Ising model on the fcc lattice, with J₁, J₂, J₃ and J₅

The infinite fcc lattice consists of the integer points (x, y, z) with x + y + z even, with metric R² = x² + y² + z². Each site has a spin σ = ±1, and H = Σ J σᵢσⱼ, counting each pair once, with couplings labelled by symmetry class.

class | R² | example | pairs per site
1 | 2 | (0,0,0) to (1,1,0) | 6
2 | 4 | (0,0,0) to (2,0,0) | 3
3 | 6 | (0,0,0) to (2,1,1) | 12
5 | 10 | (0,0,0) to (3,1,0) | 12

Bound the ground-state energy per site, E₀, for (J₁, J₂, J₃, J₅) = (−20, −10, 7, −1), (3, −1, −1, 1), (5, −5, 3, −4), (−3, 3, 1, 2), (4, 1, 1, 1), (3, 1, −2, −2), (3, 2, −1, −1) and (4, 3, 1, 1).

With spatial averages C = ⟨σᵢσⱼ⟩, the energy per site is E = 6J₁C₁ + 3J₂C₂ + 12J₃C₃ + 12J₅C₅. An inequality that holds in every state of a small cluster can be averaged over all the cluster's symmetry images. That makes it a linear constraint on these moments in any configuration, periodic or not. Below, a, b, c, … are the values on a cluster's sites, in order, and brackets give the classes of their pairs. Each step adds a constraint that the last optimum violates, and minimizes E again. The steps were picked from a wider search, with the final certificate known.

For (−20, −10, 7, −1), E = −120C₁ − 30C₂ + 84C₃ − 12C₅. Term by term, E ≥ −246 at the moments (C₁, C₂, C₃, C₅) = (1, 1, −1, 1).
On the triangle a (0,0,0), b (1,1,0), c (−1,0,1) [ab, ac in class 1; bc in 3], ⟨(b+c−a)²⟩ = 3 − 4C₁ + 2C₃ ≥ 1, as the sum is odd, so L₁ = 1 − 2C₁ + C₃ ≥ 0. It was −2 at the last optimum; now linear programming gives E ≥ −126 at (0, 1, −1, 1).
On the right triangle a (0,0,0), b (2,0,0), c (0,1,1) [ac in 1; ab in 2; bc in 3], (b+c−a)² ≥ 1 gives L₂ = 1 − C₁ − C₂ + C₃ ≥ 0. It was −1; now E ≥ −96 at (0, 0, −1, 1).
On (0,0,0), (3,1,0), (1,0,1) [ac in 1; bc in 3; ab in 5], (b+c−a)² ≥ 1 gives L₃ = 1 − C₁ + C₃ − C₅ ≥ 0. It was −1; now E ≥ −84 at (0, 0, −1, 0).
On (1,2,−1), (0,0,0), (2,1,1) [all pairs in class 3], (a+b+c)² ≥ 1 gives L₄ = 1 + 3C₃ ≥ 0. It was −2; now E ≥ −82 at (1/3, 1/3, −1/3, 1/3).
The certificate is E + 82 = 39L₁ + 30L₂ + 12L₃ + L₄, in which no term is negative. From above, a search of periodic cells suggests σ = −1 only where z ≡ 0, 1 mod 4 (4-site cell). Per cell 8 of 24, 4 of 12, 32 of 48 and 16 of 48 pairs are antiparallel, which matches the optimum, so E₀ = −82.
Relative to the ordering energy (a uniformly random configuration’s energy minus this one’s), 82, the gap went 200%, 54%, 17%, 2.4%, 0, and dropping one constraint reopens it to 63% (L₁), 24% (L₂), 9.8% (L₃) or 2.4% (L₄). For general couplings the multipliers are (3J₂ + 12J₅ − 6J₁)/2 on L₁, −3J₂ on L₂, −12J₅ on L₃ and (2J₁ + J₂ + 8J₃ + 4J₅)/2 on L₄. Varying J₅ alone, the proof holds for −3/2 ≤ J₅ ≤ 0. Below −3/2 the structure is beaten by σ = +1 everywhere, with moments (1, 1, 1, 1).

For (3, −1, −1, 1), E = 18C₁ − 3C₂ − 12C₃ + 12C₅. With L₁ to L₄, E ≥ −45 at (−1, 1, 1, −1).
On (2,0,0), (1,1,0), (0,−1,1) [ab in 1; ac, bc in 3], (a+b−c)² ≥ 1 gives L₅ = 1 + C₁ − 2C₃ ≥ 0. It was −2; now E ≥ −33 at (−1, 1, 0, −1).
On (0,0,0), (3,1,0), (0,1,1) [ac in 1; ab, bc in 5], (a+b+c)² ≥ 1 gives L₆ = 1 + C₁ + 2C₅ ≥ 0. It was −2; now E ≥ −21 at (−1, 1, 0, 0).
On (0,0,0), (1,1,0), (1,0,1) [all pairs in class 1], (a+b+c)² ≥ 1 gives L₇ = 1 + 3C₁ ≥ 0. It was −2; now E ≥ −17 at (−1/3, 1, 1/3, −1/3).
On the sites of L₂, (a−b+c)² ≥ 1 gives L₈ = 1 + C₁ − C₂ − C₃ ≥ 0. It was −2/3; now E ≥ −15 at (−1/3, 1/3, 1/3, −1/3).
The certificate is E + 15 = (9/2)L₅ + 6L₆ + (3/2)L₇ + 3L₈. Take σ = −1 only where 2x + z ≡ 0, 1 mod 4 (4-site cell, chalcopyrite-like order). Per cell 16 of 24, 4 of 12, 16 of 48 and 32 of 48 pairs are antiparallel, which matches the optimum, so E₀ = −15.
Relative to the ordering energy, 15, the gap went 200%, 120%, 40%, 13%, 0, and dropping one constraint reopens it to 40% (L₅), 53% (L₆), 20% (L₇) or 13% (L₈). For general couplings the multipliers are (3J₂ − 12J₃)/2 on L₅, 6J₅ on L₆, (4J₁ + J₂ + 4J₃ − 4J₅)/2 on L₇ and −3J₂ on L₈. Varying J₅ alone, the proof holds for 0 ≤ J₅ ≤ 7/4.

For (5, −5, 3, −4), E = 30C₁ − 15C₂ + 36C₃ − 48C₅. With L₁ to L₈, E ≥ −85 at (−1/3, 1, −1/3, 1).
On the sites of L₆, (a−b+c)² ≥ 1 gives L₉ = 1 + C₁ − 2C₅ ≥ 0. It was −4/3; now E ≥ −53 at (−1/3, 1, −1/3, 1/3).
On (−2,0,0), (0,0,0), (1,1,0) [bc in 1; ab in 2; ac in 5], (b+c−a)² ≥ 1 gives L₁₀ = 1 + C₁ − C₂ − C₅ ≥ 0. It was −2/3; now E ≥ −131/3 at (1/9, 5/9, −1/3, 5/9).
The certificate is E + 131/3 = L₂ + (35/3)L₄ + 17L₉ + 14L₁₀. Take σ = +1 only where z ≡ 0 mod 3 (3-site cell). Per cell 8 of 18, 2 of 9, 24 of 36 and 8 of 36 pairs are antiparallel, which matches the optimum, so E₀ = −131/3.
Relative to the ordering energy, 131/3, the gap went 95%, 21%, 0, and dropping one constraint reopens it to 53% (L₄), 49% (L₉) or 21% (L₁₀). Dropping just L₂ costs nothing. The simpler choice of σ = −1 only where y ≡ 0 mod 2 (2-site cell, L1₀ order) has moments (−1/3, 1, −1/3, −1/3), so the certificate's nonzero term is L₉ = 4/3, and it lies 17·(4/3) = 68/3 above the lower bound.

For (−3, 3, 1, 2), E = −18C₁ + 9C₂ + 12C₃ + 24C₅. With L₁ to L₁₀, E ≥ −39 at (1, −1, 1, −1).
On (0,0,0), (3,1,0), (0,2,0) [ac in 2; ab, bc in 5], (a+b+c)² ≥ 1 gives L₁₁ = 1 + C₂ + 2C₅ ≥ 0. It was −2; now E ≥ −23 at (1/3, 1/3, −1/3, −2/3).
On (0,0,0), (3,1,0), (1,2,1) [ac, bc in 3; ab in 5], (a+b+c)² ≥ 1 gives L₁₂ = 1 + 2C₃ + C₅ ≥ 0. It was −1/3; now E ≥ −159/7 at (3/7, 3/7, −1/7, −5/7).
On the sites of L₁₀, (a−b+c)² ≥ 1 gives L₁₃ = 1 − C₁ − C₂ + C₅ ≥ 0. It was −4/7; now E ≥ −285/13 at (5/13, 1/13, −3/13, −7/13).
On a (2,1,−1), b (0,0,0), c (1,1,0), d (0,2,0), e (2,1,1) [ac, bc, cd, ce in 1; ae, bd in 2; ab, ad, be, de in 3], ⟨(a+b−c+d+e)²⟩ = 5 − 8C₁ + 4C₂ + 8C₃ ≥ 1, so L₁₄ = 1 − 2C₁ + C₂ + 2C₃ ≥ 0. It was −2/13; now E ≥ −21 at (1/2, 0, 0, −1/2).
The certificate is E + 21 = 9L₁₁ + 6L₁₃ + 6L₁₄. Take σ = −1 only where x + y − z ≡ 0, 2 mod 8 (4-site cell). Per cell 6 of 24, 6 of 12, 24 of 48 and 36 of 48 pairs are antiparallel, which matches the optimum, so E₀ = −21.
Relative to the ordering energy, 21, the gap went 86%, 9.5%, 8.2%, 4.4%, 0, and dropping one constraint reopens it to 86% (L₁₁), 8.2% (L₁₃) or 4.4% (L₁₄). For general couplings the multipliers are 3J₂ − 9J₁ − 24J₃ − 6J₅ on L₁, (3J₂ + 6J₅ − 3J₁ − 12J₃)/2 on L₁₁, 3J₁ − 3J₂ + 12J₃ + 6J₅ on L₁₃ and (9J₁ − 3J₂ + 36J₃ + 6J₅)/2 on L₁₄. Varying J₅ alone, the proof holds for 1 ≤ J₅ ≤ 2.

For (4, 1, 1, 1), E = 24C₁ + 3C₂ + 12C₃ + 12C₅. With L₁ to L₁₄, E ≥ −17 at (−1/3, −1/3, −1/3, −1/3).
On a (−2,0,0), b (0,0,0), c (1,1,0), d (1,0,1), e (0,1,1) [bc, bd, be, cd, ce, de in 1; ab in 2; ae in 3; ac, ad in 5], ⟨(a+b+c+d+e)²⟩ = 5 + 12C₁ + 2C₂ + 2C₃ + 4C₅ ≥ 1, so L₁₅ = 2 + 6C₁ + C₂ + C₃ + 2C₅ ≥ 0. It was −4/3; now E ≥ −13 at (−1/3, 1, −1/3, −1/3).
The certificate is E + 13 = (14/5)L₄ + (12/5)L₆ + (18/5)L₁₅ + (3/5)(1 − C₂). Take σ = −1 only where y ≡ 0 mod 2 (2-site cell, L1₀ order). Per cell 8 of 12, 0 of 6, 16 of 24 and 16 of 24 pairs are antiparallel, which matches the optimum, so E₀ = −13.
Relative to the ordering energy, 13, the gap went 31%, 0, and dropping one constraint reopens it to 31% (L₁₅). Dropping just L₄ or L₆ costs nothing. As C₁ = −1/3 − (1/15)L₄ − (1/5)L₆ + (1/5)L₁₅ + (1/5)(1 − C₂), any configuration within ε of E₀ has −1/3 − (1/12)ε ≤ C₁ ≤ −1/3 + (1/3)ε.

For (3, 1, −2, −2), E = 18C₁ + 3C₂ − 24C₃ − 24C₅. With L₁ to L₁₅, E ≥ −33 at (1, −1, 1, 1).
On (0,0,0), (2,0,0), (1,1,0) [ac, bc in 1; ab in 2], (a+b−c)² ≥ 1 gives L₁₆ = 1 − 2C₁ + C₂ ≥ 0. It was −2; now E ≥ −27 at (0, −1, 1/2, 1/2).
The certificate is E + 27 = 12L₅ + 12L₉ + 3L₁₆. Take σ = +1 everywhere. Per cell 0 of 6, 0 of 3, 0 of 12 and 0 of 12 pairs are antiparallel, and the moments are (1, 1, 1, 1), so E₀ = −27.
Relative to the ordering energy, 27, the gap went 22%, 0, and dropping one constraint reopens it to 52% (L₅), 52% (L₉) or 22% (L₁₆).

For (3, 2, −1, −1), E = 18C₁ + 6C₂ − 12C₃ − 12C₅. With L₁ to L₁₆, E ≥ −20 at (−1/3, −1, 1/3, 1/3).
On the sites of L₁₁, (a−b+c)² ≥ 1 gives L₁₇ = 1 + C₂ − 2C₅ ≥ 0. It was −2/3; now E ≥ −16 at (−1/3, −2/3, 1/3, 1/6).
On a (1,0,−1), b (0,0,0), c (2,0,0), d (1,3,0), e (1,0,1) [ab, ac, be, ce in 1; ae, bc in 2; ad, bd, cd, de in 5], ⟨(a+b+c−d+e)²⟩ = 5 + 8C₁ + 4C₂ − 8C₅ ≥ 1, so L₁₈ = 1 + 2C₁ + C₂ − 2C₅ ≥ 0. It was −2/3; now E ≥ −12 at (−1/3, −1/3, 1/3, 0).
On a (3,0,−1), b (1,−1,0), c (0,0,0), d (1,1,0), e (3,0,1) [bc, cd in 1; ae, bd in 2; ab, ad, be, de in 3; ac, ce in 5], ⟨(b+c+d−a−e)²⟩ = 5 + 4C₁ + 4C₂ − 8C₃ − 4C₅ ≥ 1, so L₁₉ = 1 + C₁ + C₂ − 2C₃ − C₅ ≥ 0. It was −1/3, but (−1/3, 1/3, 1/3, 1/3) still reaches −12.
On a (1,0,−1), b (0,1,−1), c (0,0,0), d (3,1,0), e (2,2,0), f (1,3,0), g (1,0,1), k (0,1,1) [ab, ac, bc, cg, ck, de, ef, gk in 1; ag, bk in 2; ad, ae, ak, be, bf, bg, dg, eg, ek, fk in 3; ce, df in a further class 4, with R² = 8; af, bd, cd, cf, dk, fg in 5], ⟨(a+b+c−d−e−f+g+k)²⟩ = 8 + 16C₁ + 4C₂ − 12C₃ − 12C₅, so L₂₀ = 2 + 4C₁ + C₂ − 3C₃ − 3C₅ ≥ 0. It was −1; now E ≥ −66/7 at (−2/7, −3/7, 1/7, 0).
On a (1,−1,0), b (0,0,0), c (2,0,0), d (1,1,0), e (1,0,1) [ab, ac, ae, bd, be, cd, ce, de in 1; ad, bc in 2], ⟨(a+b+c+d+e)²⟩ = 5 + 16C₁ + 4C₂ ≥ 1, so L₂₁ = 1 + 4C₁ + C₂ ≥ 0. It was −4/7; now E ≥ −9 at (−1/6, −1/3, 1/6, 1/6).
The certificate is E + 9 = (3/4)L₁₈ + (3/2)L₁₉ + 3L₂₀ + (3/4)L₂₁. Take σ = −1 only where 3x + 2y − z ≡ 0, 1, 2, 3 mod 8 (8-site cell). Per cell 28 of 48, 16 of 24, 40 of 96 and 40 of 96 pairs are antiparallel, which matches the optimum, so E₀ = −9.
Relative to the ordering energy, 9, the gap went 122%, 78%, 33%, 33%, 4.8%, 0, and dropping one constraint reopens it to 2.2% (L₁₈), 11% (L₁₉), 33% (L₂₀) or 4.8% (L₂₁). The simpler choice of σ = −1 only where x + y − z ≡ 0 mod 4 (2-site cell, L1₁ order) has moments (0, −1, 0, 0), so the certificate's nonzero term is L₂₀ = 1, and it lies 3·1 = 3 above the lower bound.

For (4, 3, 1, 1), E = 24C₁ + 9C₂ + 12C₃ + 12C₅. With L₁ to L₂₁, E ≥ −43/3 at (−1/9, −5/9, −1/3, −2/9).
On (0,0,0), (2,0,0), (1,2,1) [ab in 2; ac, bc in 3], (a+b+c)² ≥ 1 gives L₂₂ = 1 + C₂ + 2C₃ ≥ 0. It was −2/9; now E ≥ −41/3 at (−1/9, −1/3, −1/3, −1/3).
On the sites of L₁₈, ⟨(a+b+c+d+e)²⟩ = 5 + 8C₁ + 4C₂ + 8C₅ ≥ 1, so L₂₃ = 1 + 2C₁ + C₂ + 2C₅ ≥ 0. It was −2/9; now E ≥ −13 at (−1/6, −1/3, −1/3, −1/6).
On a (0,0,0), b (2,0,0), c (1,1,0), d (3,1,0), e (1,0,1), f (3,0,1), g (0,1,1), add these lines, whose means follow the arrows:
  ac + ae + ag + bc + bd + be + bf + ce + cg + df + eg → 11C₁
  ab + cd + ef → 3C₂
  bg + cf + de → 3C₃
  ad + af + dg + fg → 4C₅
Over 2⁷ states the least sum is −3, so L₂₄ = 3 + 11C₁ + 3C₂ + 3C₃ + 4C₅ ≥ 0. It was −3/2; now E ≥ −51/5 at (1/40, −3/10, −13/40, −7/20).
On a (1,0,−1), b (0,1,−1), c (2,0,0), d (−1,1,0), e (2,2,0), f (1,0,1), g (0,1,1), add:
  ab + ac + bd + cf + dg + fg → 6C₁
  af + bg + ce → 3C₂
  ad + ae + ag + bc + be + bf + cg + df + ef + eg → 10C₃
  cd + de → 2C₅
Over 2⁷ states the least sum is −3, so L₂₅ = 3 + 6C₁ + 3C₂ + 10C₃ + 2C₅ ≥ 0. It was −17/10; now E ≥ −9 at (0, −1, 0, 0).
The certificate is E + 9 = (3/4)L₁₁ + (3/2)L₂₃ + (3/2)L₂₄ + (3/4)L₂₅. Take σ = −1 only where x + y − z ≡ 0 mod 4 (2-site cell, L1₁ order). Per cell 6 of 12, 6 of 6, 12 of 24 and 12 of 24 pairs are antiparallel, which matches the optimum, so E₀ = −9.
Relative to the ordering energy, 9, the gap went 59%, 52%, 44%, 13%, 0, and dropping one constraint reopens it to 1.4% (L₂₃), 12% (L₂₄) or 13% (L₂₅). Dropping just L₁₁ costs nothing. As C₅ = −(25/8)L₁₁ + (23/4)L₂₃ − (5/4)L₂₄ + (3/8)L₂₅, any configuration within ε of E₀ has −(25/6)ε ≤ C₅ ≤ (23/6)ε.

The searches whose results were kept took 2 s.